Proving the ground-state spin of a dimer of σ-, π- and δ-bonded ions with seven electrons as the crystal field varies

The cluster has eight orbitals and seven electrons, with model parameters in eV:
- ions A and B: orbitals σ, π, π′ and δ at ε = 0, with σ raised by 0.3; U = 3, J = 0.7
Each atom has Σ εᵢnᵢ + U Σ nᵢ↑nᵢ↓, plus Kanamori's (U − 5J/2)nᵢnⱼ − 2J Sᵢ·Sⱼ + J(c†ᵢ↑c†ᵢ↓cⱼ↓cⱼ↑ + h.c.) for each pair of its orbitals. The hopping −t Σσ (c†ᵢσ cⱼσ + h.c.) has t = 1.2 for A(σ)–B(σ); t = 0.6 for A(π)–B(π) and A(π′)–B(π′); t = 0.15 for A(δ)–B(δ).

Let H(λ) be this Hamiltonian with λ eV added to the levels of A(π′) and B(π′). E(S) is the finite model's lowest energy with seven electrons and total spin S. Which spin is lowest at each point of 0 ≤ λ ≤ 1?

Lower bounds are rounded down, intervals where the spin is proved are rounded inwards, and those that contain a crossing outwards. Percentages come from the printed intervals.

Values on a grid prove nothing in between, but each E is a minimum of functions linear in λ, and so is concave. It therefore lies above the chord through any two lower bounds, between their points, and below the straight line ⟨H(λ)⟩ of any one trial state, whose slope is that state's occupation of the raised orbitals. The lower bounds below come from verified Cholesky factorizations (the numbers of multiplets are 2352 for S = 1/2 and 216 for S = 5/2; 12 s in all), and the lines from the lowest state at each point, rounded upwards.

λ | E(1/2) ≥ | line above E(1/2) | E(5/2) ≥ | line above E(5/2) | other spins ≥
0 | 7.2941 | 7.2942 + 1.999λ | 7.1483 | 7.1484 + 1.9997λ | 7.1766
0.2 | 7.6210 | 7.4198 + 1.0065λ | 7.5482 | 7.1484 + 1.9996λ | 7.5764
0.3 | 7.7216 | 7.4199 + 1.0059λ | 7.7481 | 7.1484 + 1.9996λ | 7.7419
0.5 | 7.9227 | 7.4203 + 1.005λ | 8.1319 | 7.6307 + 1.0028λ | 7.9428
1 | 8.4248 | 7.4214 + 1.0035λ | 8.6331 | 7.6312 + 1.002λ | 8.4445

Between λ = 0.2 and 0.3, the chord under E(1/2) minus the line 7.1484 + 1.9996λ above E(5/2) goes from 0.07268 to −0.02668, which gives S = 5/2 from 0.2 up to 0.27314. Between λ = 0.3 and 0.2, the chord under E(5/2) minus the line 7.4199 + 1.0059λ above E(1/2) goes from 0.02643 to −0.07288, which gives S = 1/2 from 0.3 down to 0.27339. The points were chosen one at a time, each near the middle of a long stretch that was still open. Using every interval's chords and the lines from its two ends, they decide this much:

point added | proved | share of the range left open
0 and 1 | S = 5/2 on (0, 0.03); S = 1/2 on (0.93, 1) | 90%
0.5 | S = 5/2 on (0, 0.06); S = 1/2 on (0.47, 1) | 41%
0.2 | S = 5/2 on (0, 0.23); S = 1/2 on (0.41, 1) | 18%
0.3 | S = 5/2 on (0, 0.27314); S = 1/2 on (0.27339, 1) | 0.025%

The sextet and the doublet cross somewhere in 0.27314 ≤ λ ≤ 0.27339. At λ = 0.3 their lines' slopes are 1.9996 and 1.0059, so raising λ favours the doublet.